Quantum bond vibrations in a C₂₂H₁₄ skeleton with one four-membered ring, two five-membered rings and two six-membered rings

In a Su–Schrieffer–Heeger model without Coulomb terms, 22 π electrons in all, each of spin ½, move on 22 carbon atoms, bonded along 1–2–3–4–5–6–7–8–9–10–11–12–7, 1–22–21–3, 4–20–19–18–6, 5–8, 11–13–14–15–16–17–13. The one-electron matrix h has −t on each of the 26 bonds, and each t is the coordinate of its own untruncated oscillator, with the potential (t − 1)²/κ and the quantum ω. In units of an unstrained bond's hopping, κ = 0.5 and ω = 0.1. Enclose the ground energy E, counted from the free oscillators' zero-point energy.

Bounds are rounded outwards (lower ones down, upper ones up), and both terms of a bond's energy are rounded so as to lower it. The tables' gaps come from the printed numbers.

At t = 1, det(x + h) = (x² + x − 1)²(x¹⁸ − 2x¹⁷ − 21x¹⁶ + 42x¹⁵ + 175x¹⁴ − 352x¹³ − 745x¹² + 1526x¹¹ + 1728x¹⁰ − 3704x⁹ − 2121x⁸ + 5082x⁷ + 1134x⁶ − 3764x⁵ + 28x⁴ + 1318x³ − 209x² − 152x + 35). The occupied Hückel levels are −2.594, −2.251, −2.101, −1.744, −1.413, −1.318, −1.035, −0.651, −0.618, −0.618, −0.517, which before rounding give −29.721. A Lewis structure that doubles 1–2, 3–4, 5–8, 6–18, 7–12, 9–10, 11–13, 14–15, 16–17, 19–20, 21–22, at t = 1.5, gives E ≤ −11·2.5 = −27.5.

At any geometry the electrons' energy is at least −tr|X|, with X = h − μ, and tr|X| ≤ tr(A + XA⁻¹X)/2 for every matrix A > 0. That is quadratic in the t's, so H lies above a set of softened harmonic oscillators. For μ = 0 and a diagonal A, each atom adds −A/2. A bond gains −ct², with c the mean of 1/A on its two atoms, and its ground energy is −c/(1 − κc) + (ω/2)(√(1 − κc) − 1).
A = 2, as in McClelland's bound, gives E ≥ −22·1 − 26(0.6667 + 0.0067) = −39.5084. Better, take A = 1.9 on the 14 atoms with two bonds and 2.3 on the eight atoms with three bonds:
nine bonds of type 2–2: c = 10/19, 1 − κc = 14/19, energy −0.7143 − 0.0071
ten bonds of type 2–3: c = 210/437, 1 − κc = 332/437, energy −0.6326 − 0.0065
seven bonds of type 3–3: c = 10/23, 1 − κc = 18/23, energy −0.5556 − 0.0058
So E ≥ −(14·1.9 + 8·2.3)/2 − 9·0.7214 − 10·0.6391 − 7·0.5614 = −39.3134.

From above, relaxing the bonds to t = 1 + κp, with p the bond order, moves the levels to −3.26, −2.89, −2.70, −2.29, −1.80, −1.72, −1.37, −0.91, −0.88, −0.86, −0.65, at an elastic cost of 4.478. From the unrounded levels, that determinant gives E ≤ −34.164, and mixing in states with one phonon and one electron–hole pair gives E ≤ −34.242 (30 ms). The unrounded levels' HOMO–LUMO gap goes from 0.241 to 0.374. The tables give upper minus lower bound relative to the upper bound's gain over Hückel, here 4.521. The choice A = |X|, with μ at the Fermi level, makes the inequality exact at one geometry. At the relaxed one its diagonal is 1.64, 1.60, 1.89, 2.01, 1.85, 1.91, 1.93, 1.88, 1.75, 1.68, 2.02, 1.69, 1.89, 1.62, 1.64, 1.64, 1.62, 1.72, 1.75, 1.69, 1.60, 1.64. The first two rows are worked above, and the last bound is a separate certificate with a full matrix A.
A | E ≥ | gap
a number | −39.5084 | 116%
by number of bonds | −39.3134 | 112%
|X| with every t ≈ 1.29 | no bound: the oscillators are unstable | undefined
|X| at the relaxed geometry | no bound: the oscillators are unstable | undefined
optimized (30 ms) | −34.614 | 8.2%

The optimized A leaves frequencies of 0.42 to 0.89 times ω. Against the determinant it loses 0.450, 12% of that in the potential's minimum and 88% in zero-point energy, while the phonon admixture gains 0.078. Uncertified:
bonds | Hückel p | relaxed t | mean t in the lower bound
1–2, 21–22 | 0.72 | 1.37 | 1.36
1–22 | 0.56 | 1.26 | 1.26
2–3, 3–21 | 0.53 | 1.26 | 1.25
3–4 | 0.49 | 1.26 | 1.24
4–5 | 0.48 | 1.25 | 1.26
4–20 | 0.59 | 1.28 | 1.28
5–6 | 0.42 | 1.22 | 1.24
5–8 | 0.51 | 1.26 | 1.21
6–7 | 0.37 | 1.15 | 1.15
6–18 | 0.69 | 1.37 | 1.35
7–8 | 0.38 | 1.19 | 1.22
7–12 | 0.73 | 1.39 | 1.37
8–9 | 0.55 | 1.27 | 1.29
9–10 | 0.74 | 1.38 | 1.36
10–11 | 0.48 | 1.23 | 1.26
11–12 | 0.54 | 1.25 | 1.26
11–13 | 0.54 | 1.29 | 1.26
13–14, 13–17 | 0.50 | 1.23 | 1.25
14–15, 16–17 | 0.74 | 1.39 | 1.37
15–16 | 0.52 | 1.23 | 1.25
18–19 | 0.60 | 1.28 | 1.29
19–20 | 0.69 | 1.36 | 1.35

one change | range of relaxed t | E ≥, relaxed A | E ≥, optimized A | E ≤ | gap
ω = 0.03 | as above | unstable | −34.316 | −34.189 | 2.8%
ω = 0.3 | as above | unstable | −35.315 | −34.365 | 20%
ω = 0.5 | as above | unstable | −35.913 | −34.464 | 31%
ω = 1 | as above | unstable | −37.218 | −34.654 | 52%
κ = 0.1 | 1.04 to 1.08 | −30.721 | −30.715 | −30.624 | 10%
κ = 0.2 | 1.07 to 1.15 | −31.716 | −31.697 | −31.528 | 9.4%
κ = 0.3 | 1.10 to 1.23 | −32.711 | −32.672 | −32.431 | 8.9%
κ = 1.2 | 1.28 to 2.02 | unstable | −41.453 | −40.649 | 7.4%
κ = 1.5 | 1.32 to 2.29 | unstable | −44.429 | −43.448 | 7.1%